The mean repulsion in the lowest ³P° level of Fe²²⁺, from bounds on energies

Fe²²⁺ has four electrons around a clamped point nucleus of charge Z = 26. In the continuum, H = Σᵢ(pᵢ²/2 − 26/rᵢ) + Σᵢ<ⱼ 1/rᵢⱼ hartree. The sector ³P° has spin 1, L = 1 and odd parity, with multiplets at E₁ ≤ E₂ ≤ …. Enclose the mean of A = Σᵢ<ⱼ 1/rᵢⱼ in the exact state at E₁.

Bounds are rounded outwards (lower ones down, upper ones up), with the last percentage rounded down. Widths and that percentage come from the printed numbers.

Let E(s) be the lowest ³P° level of H + sA. Using the exact state as a trial function for it gives E(s) ≤ E₁ + s⟨A⟩. So an upper bound on E₁ and a lower bound on E(s) confine ⟨A⟩, from below if s > 0 and from above if s < 0. With 320 Gaussians exp(−Σ aᵢⱼ rᵢ·rⱼ) times one component of a vector u, with u linear in the rᵢ, projected on ³P°, E₁ ≤ −803.78907. That state has ⟨A⟩ = 40.188, which isn't a bound. A separate calculation gives E₁ ≥ −803.792 and E₂ ≥ −764.873.

The free step is s = −1, where the sector begins with 1s²2s2p at −845. It gives ⟨A⟩ ≤ 41.211. For comparison, unscreened orbitals (1s²2s2p) have, in Slater integrals, F⁰(1s,1s) + 2F⁰(1s,2s) − G⁰(1s,2s) + 2F⁰(1s,2p) − G¹(1s,2p)/3 + F⁰(2s,2p) − G¹(2s,2p)/3 = (5/8 + 34/81 − 16/729 + 118/243 − 112/6561 + 83/512 − 15/512)Z ≈ 1.6241Z = 42.227.

Smaller steps need Temple's inequality, and so a lower bound ρ on the second level of H + sA. For s > 0, A ≥ 0 lets ρ stay at −764.873. For s < 0, H + sA = (1 − |s|)H + |s|(H − A), so ρ = −764.873(1 − |s|) − 845|s| will do. We reoptimize the Gaussians for each s, and use the form of the inequality that weights the residual by inverse kinetic energy, in ball arithmetic. The sixth column is the width of E(s)'s enclosure divided by the size of s.
s | ρ | E(s) ≤ | E(s) ≥ | ⟨A⟩ | width per step | seconds
−0.3 | −788.912 | −815.93791 | −815.94354 | ≤ 40.515 | 0.019 | 140
−0.1 | −772.886 | −807.81815 | −807.82305 | ≤ 40.340 | 0.049 | 140
−0.03 | −767.277 | −804.99564 | −805.00044 | ≤ 40.379 | 0.16 | 140
0.03 | −764.873 | −802.58436 | −802.58932 | ≥ 39.991 | 0.17 | 140
0.1 | −764.873 | −799.78057 | −799.78624 | ≥ 40.028 | 0.057 | 140
0.3 | −764.873 | −791.82548 | −791.83419 | ≥ 39.849 | 0.029 | 130

The best steps are 0.1 and −0.1, so 40.028 ≤ ⟨A⟩ ≤ 40.340, a width of 0.78% of 40.188. At s = 0 the same inequality gives E₁ ≥ −803.79394, a width of only 0.0049. The upper bounds at s = 0 and ±0.3 bend as −1.0s², so a step costs about 1.0|s| + 0.0049/|s|. That is least at |s| = 0.070, where the two sides add up to 0.28, against the actual 0.31.

With −803.792 ≤ E₁ ≤ −803.78907, the virial theorem 2E₁ = ⟨A⟩ − 26⟨Σ1/rᵢ⟩ puts ⟨Σ1/rᵢ⟩ in [63.369, 63.382], against 65.00 without repulsion. By Jensen's inequality the mean distance between two electrons is at least 6/40.340 ≥ 0.148, and the trial state's is 0.234. The unscreened 42.227 is at least 4.6% too high.